Local-energy lower bounds in the M = 0⁻ sector of charges −2, −1, +5 with masses 1, 4, 2 in a plane

Particles 1, 2 and 3 have charges −2, −1, +5 and masses 1, 4, 2, and move in a continuous plane, with 1/r potentials. With ħ = 1,
H = p₁²/2 + p₂²/8 + p₃²/4 − 10/r₁ − 5/r₂ + 2/r₁₂,
where r₁ and r₂ are measured from particle 3 and p₃ = −p₁ − p₂.
The M = 0⁻ sector has angular momentum 0 and odd parity under reflection. It has no s orbitals, so its continuum starts at E∞ = −14.81481481…, the 2p energy of the pair (1, 3), whose reduced mass is 2/3. Bound the bottom E₁ of its spectrum from below without knowing any higher level, with gaps relative to the binding energy B = E∞ − E₁.

Bounds and the final range are rounded outwards (lower ends down, upper ends up). Gaps come from the printed numbers.

Barta's inequality. Every function of the sector is A times a function of r₁, r₂, r₁₂, with A = x₁y₂ − y₁x₂. Take φ = N exp(−S) with N = A, which needn't be normalizable. Writing ψ = φf gives ⟨H⟩ = ∫ |φ|² Σᵢ|∇ᵢf|²/(2mᵢ) + ⟨Hφ/φ⟩, so E₁ is at least the infimum of the local energy Hφ/φ = V + Σᵢ(ΔᵢS − |∇ᵢS|² + 2∇ᵢS·∇ᵢN/N)/(2mᵢ), as the kinetic energy annihilates N. The poles of the potential V cancel if S's slope in each distance is exactly that pair's reduced mass times its attraction, divided by ½ (in a plane) plus the order of N's zero where that pair meets, here (2/3) × 10/1.5, (4/3) × 5/1.5 and −0.8 × 2/1.5. That gives S₀ = (40/9)r₁ + (40/9)r₂ − (16/15)r₁₂ and, with θᵢ the angle at particle i,
Hφ/φ = −344/15 + (128/27) cos θ₁ + (32/27) cos θ₂ − (800/81) cos θ₃.
This is least on a straight line, since a stationary triangle would need all three cosines' coefficients to share a strict sign. With particle 1, 2 or 3 in the middle it is −14728/405, −11848/405 or −2888/405, so E₁ ≥ −14728/405. Dropping the repulsion and p₃² gives −400/9, which is worse. From above, 126 Hylleraas terms give E₁ ≤ −19.1058, which sets the scale B ≈ 4.291.

Cubic corrections. Take S = S₀ + P/(ℓ² + r₁² + r₂²) with ℓ = 0.7, where the cubic P leaves those slopes unchanged wherever two particles meet. Hφ/φ is concave in P, so the best P solves a convex problem. Its terms were dropped one at a time, always the one least missed on a sample of triangles. The table admits them in the reverse order, and gives the best bound so far:
term added | E₁ ≥ | gap/B
r₁₂² | −14728/405 | 4.0
r₂(r₁² − r₁₂²) | −30.7 | 2.7
r₁³ | −27.3 | 1.9
[r₁r₂(r₁ + r₂ − r₁₂) + r₁₂(r₁² + r₂²)/2] | −27.08 | 1.9
r₁(r₂² − r₁₂²) | −26.8 | 1.8
r₁₂³ | −26.37 | 1.7
r₂³ | −23.93 | 1.1
r₂² | −23.47 | 1.0
r₁² | −23.16 | 0.94
r₁₂(r₁² − r₂²) | −23.06 | 0.92
With all the terms, ℓ = 0.1 gives −24.93, ℓ = 0.3 gives −23.72, ℓ = 2 gives −25.32 and ℓ = 4 gives −29.6.

Certificates. Clearing denominators turns Hφ/φ − E into a polynomial of degree 11, and its Bernstein coefficients are checked to be nonnegative on boxes of size and shape that cover all triangles, however large. With P's coefficients rounded, which can cost a little,
P = r₁₂² − 1.2r₂(r₁² − r₁₂²) proves E₁ ≥ −30.7;
P = 1.1r₁₂² − 1.1r₁³ − 0.54r₁(r₂² − r₁₂²) − 0.71r₂(r₁² − r₁₂²) + 0.28[r₁r₂(r₁ + r₂ − r₁₂) + r₁₂(r₁² + r₂²)/2] proves E₁ ≥ −26.91;
P = 0.42r₁² + 1.14r₂² + 1.15r₁₂² − 2.11r₁³ − 2.71r₂³ − 1.27r₁₂³ − 1.73r₁(r₂² − r₁₂²) − 1.86r₂(r₁² − r₁₂²) + 1.97[r₁r₂(r₁ + r₂ − r₁₂) + r₁₂(r₁² + r₂²)/2] proves E₁ ≥ −23.19. On a few triangles, the local energy of S₀ compares as follows with that for the last P, whose three parts use the unrounded slopes:
r₁, r₂, r₁₂ | Hφ/φ for S₀ | S's three slopes | V | terms linear in S | quadratic term | Hφ/φ
0.2, 0.4, 0.4 | −23.2 | 4.31, 4.08, 0.704 | −57.5 | 61.1 | −24.1 | −20.5
0.2, 0.4, 0.6 | −7.1 | 4.48, 4.29, 0.898 | −59.2 | 62.9 | −17.8 | −14.1
0.2, 1, 0.8 | −36.4 | 4.39, 1.87, 1.26 | −52.5000 | 53.6666 | −15.9442 | −14.7776
0.4, 0.2, 0.2 | −29.3 | 3.63, 4.67, 0.0530 | −40.0000 | 46.8383 | −26.6845 | −19.8462
0.4, 0.6, 0.8 | −16.2 | 3.85, 3.26, 1.24 | −30.8 | 26.4 | −18.7 | −23.1
0.4, 2, 2 | −22.3 | 4.66, 1.41, 0.983 | −26.50 | 27.33 | −18.77 | −17.94
0.8, 1, 0.2 | −36.4 | 3.73, 2.84, −0.295 | −7.500 | 11.975 | −19.739 | −15.264
1, 0.4, 0.8 | −25.3 | 2.18, 4.44, 1.18 | −20.0 | 19.1 | −16.9 | −17.8

What holds the cubic bound down at ℓ = 0.7. The dual optimum (uncertified) is a distribution over the triangles where Hφ/φ is least. Each row merges nearby triangles and shows the heaviest:
weight | r₁, r₂, r₁₂
55% | 0.421, 0.554, 0.762
17% | 0.236, 0.236, ≈ 0 (flat)
10% | infinitely large, as 1.00 : 1.00 : ≈ 0 (flat)
10% | 0.416, 0.058, 0.358 (flat)
5% | infinitely large, as ≈ 0 : 1.00 : 1.00 (flat)
3% | ≈ 0, 0.504, 0.504 (flat)
< 1% | all others

Higher degrees. Take S = S₀ + P/(ℓ² + r₁² + r₂²)ⁿ, with P of degree 2n + 1 and ℓ from a coarse scan:
n | coefficients | ℓ | E₁ ≥ | gap/B | seconds
1 | 10 | 0.7 | −23.06 | 0.92 | 0.6
2 | 40 | 0.7 | −19.569 | 0.11 | 4
3 | 98 | 0.5 | −19.1638 | 0.014 | 30
So −19.1638 ≤ E₁ ≤ −19.1058. The binding energy lies between 4.2909 and 4.3490.